Keeping one direction of a positive remainder for a quadratic-plus-quartic potential in three dimensions

(a) A particle in three dimensions has H = −∇² + V with V = r⁴ − 2r² (ħ²/2m = 1). E₀ is its lowest energy. Compare V with a solvable potential, then improve that bound by the Cauchy–Schwarz inequality.
(b) E₀ is its lowest energy with angular momentum ℓ = 1. The rest is as in (a).
(c) E₀ is its lowest energy with angular momentum ℓ = 3. The rest is as in (a).

Bounds are rounded outwards (lower ones down, upper ones up). Percentages come from the rounded numbers as printed.

(a) The ground state has no node, so work among radial states. Here ∇²ψ = ψ″ + 2ψ′/r, with weight r².

With the harmonic potential V₀ = 25r²/9, H₀ has levels eₙ = (5/3)(4n + 3). It has φ = e^(−5r²/6) at energy e₀ = 5 and a gap Δ = 20/3 above it. The remainder P = V − V₀ + 23/4 is nonnegative,
  V − V₀ + 23/4 = r⁴ − 43r²/9 + 23/4 = (r² − 43/18)² + 7/162 ≥ 0
and dropping it gives E₀ ≥ 5 − 23/4 = −3/4.

Keep instead P ≥ |Pφ⟩⟨Pφ|/⟨P⟩ and H₀ ≥ e₀ + Δ(1 − |φ⟩⟨φ|). Their sum exceeds e₀ by at least the lower eigenvalue δ of a 2 × 2 matrix on the span of φ and Pφ, with trace Δ + ⟨P²⟩/⟨P⟩ and determinant Δ⟨P⟩. Averaging over the normalized φ², ⟨rⁿ⁺²⟩/⟨rⁿ⟩ = 3(n + 3)/10, so ⟨r²⟩ = 9/10, ⟨r⁴⟩ = 27/20, ⟨r⁶⟩ = 567/200 and ⟨r⁸⟩ = 15309/2000. Then
  ⟨P⟩ = ⟨r⁴ − 43r²/9 + 23/4⟩ = 27/20 − 43/10 + 23/4 = 14/5
  ⟨P²⟩ = ⟨r⁸ − 86r⁶/9 + 5561r⁴/162 − 989r²/18 + 529/16⟩ = 15309/2000 − 2709/100 + 5561/120 − 989/20 + 529/16 = 7889/750
  trace = 20/3 + (7889/750)/(14/5) = 3127/300 and determinant = 56/3
so E₀ ≥ −3/4 + δ = −3/4 + 3127/600 − √((3127/600)² − 56/3) > 1.547. From above, φ itself gives E₀ ≤ −3/4 + 14/5 = 41/20 = 2.05.

Take ψ = (1 + r²)φ with φ = e^(−r²), so that ψ′/φ = −2r³. Averaging over the normalized φ², ⟨rⁿ⁺²⟩/⟨rⁿ⟩ = (n + 3)/4, so ⟨r²⟩ = 3/4, ⟨r⁴⟩ = 15/16, ⟨r⁶⟩ = 105/64 and ⟨r⁸⟩ = 945/256. Then
  norm = ⟨r⁴ + 2r² + 1⟩ = 15/16 + 3/2 + 1 = 55/16
  kinetic = ⟨4r⁶⟩ = 105/16
  potential = ⟨r⁸ − 3r⁴ − 2r²⟩ = 945/256 − 45/16 − 3/2 = −159/256
and E₀ ≤ (105/16 − 159/256)/(55/16) = 1521/880 < 1.729.

So 1.547 ≤ E₀ ≤ 1.729, a gap of 6.7% of the zero-point energy (2.71). Numerically (uncertified) E₀ ≈ 1.7130. On the same scale the lower bounds −0.750 and 1.547 miss it by 91% and 6.1%, and the upper bounds 2.050 and 1.729 by 12% and 0.59%. The projection recovers 93% of what dropping P lost.

(b) Writing ψ = rYf(r), with Y a spherical harmonic, makes f a radial function in 5 dimensions, with ∇²f = f″ + 4f′/r and weight r⁴.

With the harmonic potential V₀ = 4r², H₀ has levels eₙ = 2(4n + 5). It has φ = e^(−r²) at energy e₀ = 10 and a gap Δ = 8 above it. The remainder P = V − V₀ + 9 is nonnegative,
  V − V₀ + 9 = r⁴ − 6r² + 9 = (r² − 3)² ≥ 0
and dropping it gives E₀ ≥ 10 − 9 = 1.

Averaging over the normalized φ², ⟨rⁿ⁺²⟩/⟨rⁿ⟩ = (n + 5)/4, so ⟨r²⟩ = 5/4, ⟨r⁴⟩ = 35/16, ⟨r⁶⟩ = 315/64 and ⟨r⁸⟩ = 3465/256. Then
  ⟨P⟩ = ⟨r⁴ − 6r² + 9⟩ = 35/16 − 15/2 + 9 = 59/16
  ⟨P²⟩ = ⟨r⁸ − 12r⁶ + 54r⁴ − 108r² + 81⟩ = 3465/256 − 945/16 + 945/8 − 135 + 81 = 4761/256
  trace = 8 + (4761/256)/(59/16) = 12313/944 and determinant = 59/2
so E₀ ≥ 1 + δ = 1 + 12313/1888 − √((12313/1888)² − 59/2) > 3.91. From above, φ itself gives E₀ ≤ 1 + 59/16 = 75/16 < 4.69.

Take f = (1 + r²)φ with φ = e^(−r²), so that f′/φ = −2r³. With the same moments,
  norm = ⟨r⁴ + 2r² + 1⟩ = 35/16 + 5/2 + 1 = 91/16
  kinetic = ⟨4r⁶⟩ = 315/16
  potential = ⟨r⁸ − 3r⁴ − 2r²⟩ = 3465/256 − 105/16 − 5/2 = 1145/256
and E₀ ≤ (315/16 + 1145/256)/(91/16) = 6185/1456 < 4.25.

So 3.91 ≤ E₀ ≤ 4.25, a gap of 6.6% of the height above the bottom of the well (5.13). Numerically (uncertified) E₀ ≈ 4.134. On the same scale the lower bounds 1.00 and 3.91 miss it by 61% and 4.4%, and the upper bounds 4.69 and 4.25 by 11% and 2.3%. The projection recovers 93% of what dropping P lost.

(c) Writing ψ = r³Yf(r), with Y a spherical harmonic, makes f a radial function in 9 dimensions, with ∇²f = f″ + 8f′/r and weight r⁸.

With the harmonic potential V₀ = 4r², H₀ has levels eₙ = 2(4n + 9). It has φ = e^(−r²) at energy e₀ = 18 and a gap Δ = 8 above it. The remainder P = V − V₀ + 9 is nonnegative,
  V − V₀ + 9 = r⁴ − 6r² + 9 = (r² − 3)² ≥ 0
and dropping it gives E₀ ≥ 18 − 9 = 9.

Averaging over the normalized φ², ⟨rⁿ⁺²⟩/⟨rⁿ⟩ = (n + 9)/4, so ⟨r²⟩ = 9/4, ⟨r⁴⟩ = 99/16, ⟨r⁶⟩ = 1287/64 and ⟨r⁸⟩ = 19305/256. Then
  ⟨P⟩ = ⟨r⁴ − 6r² + 9⟩ = 99/16 − 27/2 + 9 = 27/16
  ⟨P²⟩ = ⟨r⁸ − 12r⁶ + 54r⁴ − 108r² + 81⟩ = 19305/256 − 3861/16 + 2673/8 − 243 + 81 = 1593/256
  trace = 8 + (1593/256)/(27/16) = 187/16 and determinant = 27/2
so E₀ ≥ 9 + δ = 9 + 187/32 − √((187/32)² − 27/2) > 10.299. From above, φ itself gives E₀ ≤ 9 + 27/16 = 171/16 < 10.688.

Take f = φ = r^(3/2) e^(−5r²/4), so that f′/φ = 3/(2r) − 5r/2. Averaging over the normalized φ², ⟨rⁿ⁺²⟩/⟨rⁿ⟩ = (n + 12)/5, so ⟨1/r²⟩ = 1/2, ⟨r²⟩ = 12/5 and ⟨r⁴⟩ = 168/25. Then
  kinetic = ⟨25r²/4 − 15/2 + 9/(4r²)⟩ = 15 − 15/2 + 9/8 = 69/8
  potential = ⟨r⁴ − 2r²⟩ = 168/25 − 24/5 = 48/25
and E₀ ≤ 69/8 + 48/25 = 2109/200 = 10.545.

So 10.299 ≤ E₀ ≤ 10.545, a gap of 2.1% of the height above the bottom of the well (11.5). Numerically (uncertified) E₀ ≈ 10.4996. On the same scale the lower bounds 9.000 and 10.299 miss it by 13% and 1.7%, and the upper bounds 10.688 and 10.545 by 1.6% and 0.39%. The projection recovers 87% of what dropping P lost.